Is there a gap in a qubit chain with the move 101 ↔ 110 ↔ 111?

Each site of an infinite chain has the states |0⟩, |1⟩, and H = Σhᵢ, where hᵢ acts on 3 consecutive sites as P₁ + (1/2)P₂, with orthogonal projectors on
P₁: 2|101⟩ − 3|110⟩ + 2|111⟩
P₂: |001⟩
Bound Δ, the infimum of the positive spectrum over all finite defects and domain walls between zero-energy states.

All bounds are rounded outwards (lower ones down, upper ones up). The percentage width comes from the printed bounds, as does the percentage after “at least”, which is rounded down.

Up to period 3, the repeating pattern on which no term acts is 0.

Upper bounds. H maps a finite defect in such patterns only to other shapes and positions of it, and any positive level among these is at least Δ. A search of hundreds of defects for low levels gave this example:
- …000 1 000… cannot move. On it H = 1/2.

On 4 sites, h₁+h₂ splits the strings on which it acts into connected classes:
0001 (and 3 more with this spectrum): 1/2
0101 0110 0111: [[4,−6,4], [−6,9,−6], [4,−6,4]]/17, eigenvalues 0 (×2), 1
1010 1011 1100 1101 1110 1111: [[4,0,−6,0,4,0], [0,4,0,−6,0,4], [−6,0,9,0,−6,0], [0,−6,0,13,−6,−2], [4,0,−6,−6,13,−6], [0,4,0,−2,−6,8]]/17, characteristic polynomial x³(x − 1)(289x² − 578x + 249), eigenvalues 0 (×3), (17 − 2√10)/17, 1, (17 + 2√10)/17

On 5 sites, h₁+h₂+h₃ has these classes:
00001 (and 7 more with this spectrum): 1/2
00101 00110 00111: [[25,−12,8], [−12,35,−12], [8,−12,25]]/34, eigenvalues 1/2 (×2), 3/2
01010 01011 01100 01101 01110 01111: [[4,0,−6,0,4,0], [0,4,0,−6,0,4], [−6,0,9,0,−6,0], [0,−6,0,13,−6,−2], [4,0,−6,−6,13,−6], [0,4,0,−2,−6,8]]/17, characteristic polynomial x³(x − 1)(289x² − 578x + 249), eigenvalues 0 (×3), (17 − 2√10)/17, 1, (17 + 2√10)/17
the 12 strings connected to 10100: eigenvalues 0 (×3), 0.0509, 0.307, 0.642, 0.831, …

Lower bounds. Let εₘ be the least nonzero level of m consecutive terms with open ends. Terms more than 2 apart commute, so their products are ≥ 0, and ‖h‖ ≤ 1. Squaring the block and adding its translates, as Knabe did, then gives Δ ≥ (mεₘ − 2²)/(m − 2), which no length below makes positive. More flexibly, a semidefinite program makes Σᵢⱼhᵢhⱼ/(m − |i − j|) − γΣhᵢ/m + Y⊗1 − 1⊗Y ≥ 0 on the block, where Y acts on the excited states of m − 1 terms, within each class of strings that they connect. Over all translates Y cancels and only distant products are missing, so H² ≥ γH and Δ ≥ γ.
m | largest matrix | εₘ ≥ | in the class of | unknowns in Y | γ | seconds
3 | 12 | 0.0508 | 10100 | 11 | fails (≈ −0.56) | 0.02
4 | 24 | 0.0101 | 101000 | 65 | fails (≈ −0.49) | 0.03
5 | 48 | 0.00525 | 1010000 | 344 | fails (≈ −0.034) | 0.1
6 | 96 | 0.00525 | 01010000 | 1539 | 0.0849 | 2
7 | 192 | 0.0166 | 010100000 | 6262 | 0.278 | 52
8 | 384 | 0.0219 | 0101000000 | – | not run | 0.2

What mattered at m = 6. Each version of that inequality is limited by a worst block state (uncertified), whose products at distance 0, 1, … add up to about the best γ, in units of its energy. With Y = 0 it has ≈0, 14, 12, 36, 14, 24% of its energy on successive terms, whereas Y forces equal shares.
version | % of its energy in the leading parts of h | products by distance | γ
Y = 0 | P₁: 73, P₂: 27 | 0.865, −0.213, −1.014, 0.006, 0.008, ≈0 | none
no products beyond distance 2 | P₁: 74, P₂: 26 | 0.872, −0.196, −0.703 | none
full | P₁: 69, P₂: 31 | 0.8431, −0.2255, −0.5732, 0.0209, 0.0139, 0.0058 | 0.0849

So 0.278 ≤ Δ ≤ 1/2, a width of 44% of the upper bound. The level ε₈ ≤ 0.0220, with ≈0, 6, 24, 17, 33, 15, 3, 2% of its energy on successive terms, lies at least 92% below Δ: the ends put it inside the bulk gap.